Delsarte–Yudin bounds for 56 axes on ℝP¹³ with the Gaussian core exp(−5r²)

N = 56 undirected axes in ℝ¹⁴ act as classical particles. Two at an angle θ have the distance r = sin θ. The energy E sums exp(−5r²) over all 1540 pairs, and E₀ is its minimum.

Bounds are rounded outwards (lower ones down, upper ones up). Gaps come from the printed bounds.

With t = cos²θ, a pair has f(t) = exp(5t − 5). The zonal polynomials of ℝP¹³ are P₁ = (14t − 1)/13, P₂ = (96t² − 32t + 1)/65, P₃ = (528t³ − 360t² + 54t − 1)/221, P₄ = (18304t⁴ − 19712t³ + 6160t² − 560t + 7)/4199, … By the addition theorem, each structure factor S_k = 1 + (1/28) Σ_pairs P_k(t) is a sum of squares. For h = Σ c_k P_k,
E = 1568 c₀ − 28 h(1) + Σ_pairs (f − h) + 28 Σ_(k≥1) c_k S_k,
so E₀ ≥ 1568 c₀ − 28 h(1) if h ≤ f and c₁, c₂, … ≥ 0.

Where should h touch f? The uniform moments are ⟨t^j⟩ = 1/14, 3/224, … If S₁ to S_m vanished, a particle's 55 partners would have Σ t^j = 56⟨t^j⟩ − 1 = 3, −1/4, … up to j = m. Rule m, the Gauss or Radau quadrature for these sums, puts w partners at each root t of a polynomial. As f's derivatives are nonnegative, its Hermite interpolant there is an h ≤ f. Each has c_k ≥ 0, and proves E₀ ≥ 28 Σ w f. The last column is the rule's own 1 + Σ w P_(m+1)(t), which no real configuration can make negative. All entries are calculated from the unrounded t and w.
m | polynomial | t (w) | f(t) | lower bound | S_(m+1)
1 | 55t − 3 | 0.055 (55) | 0.008851 | 13.6298 | 0.61
At m = 2, the rule has a root outside (0, 1). Rule 1 has S₃ = 1.2, S₄ = 0.89, S₅ = 1.0, S₆ = 0.99, S₇ = 1.0, and nothing negative up to k = 12, so by duality those degrees add nothing.

The tangent at t = 0.05 is, to 7 decimals,
h = 0.0086517 + 0.0432585(t − 0.05)
= 0.0064888 + 0.0432585t
= 0.0095787 + 0.0401686 P₁.
Here f − h = (t − 0.05)² f⁽²⁾(ξ)/2 ≥ 0, h(1) = 0.049747 and E₀ ≥ 13.626.

The best of 1000 numerical descents has, numerically, 56 inequivalent sites, with t from 2×10⁻⁷ to 0.114. Its verified energy gives 13.6298 ≤ E₀ ≤ 13.7157. Random positions average 17.204, so the correlation energy (the amount that the upper bound saves) is 3.488. Relative to the correlation energy, the gap is 2.5% at degree 1.

Of the remaining gap of 0.0859, Σ (f − h) supplies 96.0% (all shares are uncertified, and from unrounded values). Here the trial's pairs are assigned to the relaxed optimum's nearest shell in t:
r | partners, relaxed | partners, trial | share of gap
0.972 | 55.0 | 55 | 96.0%
The S_k supply 4.0%. Forbidding P_k at degree 1 adds the last column to the relative gap. A 0 means zero within the solvers' tolerance.
k | c_k | relaxed S_k | trial S_k | share of gap | loss
1 | 0.0411 | 0 | 0.0030 | 4.0% | 93%

No slack term can exceed the gap, so a ground state has every r ≥ 0.65 (by interval bounds on the last f − h; the trial's least is 0.941) and S₁ ≤ 0.0859/(28c₁) ≤ 0.075.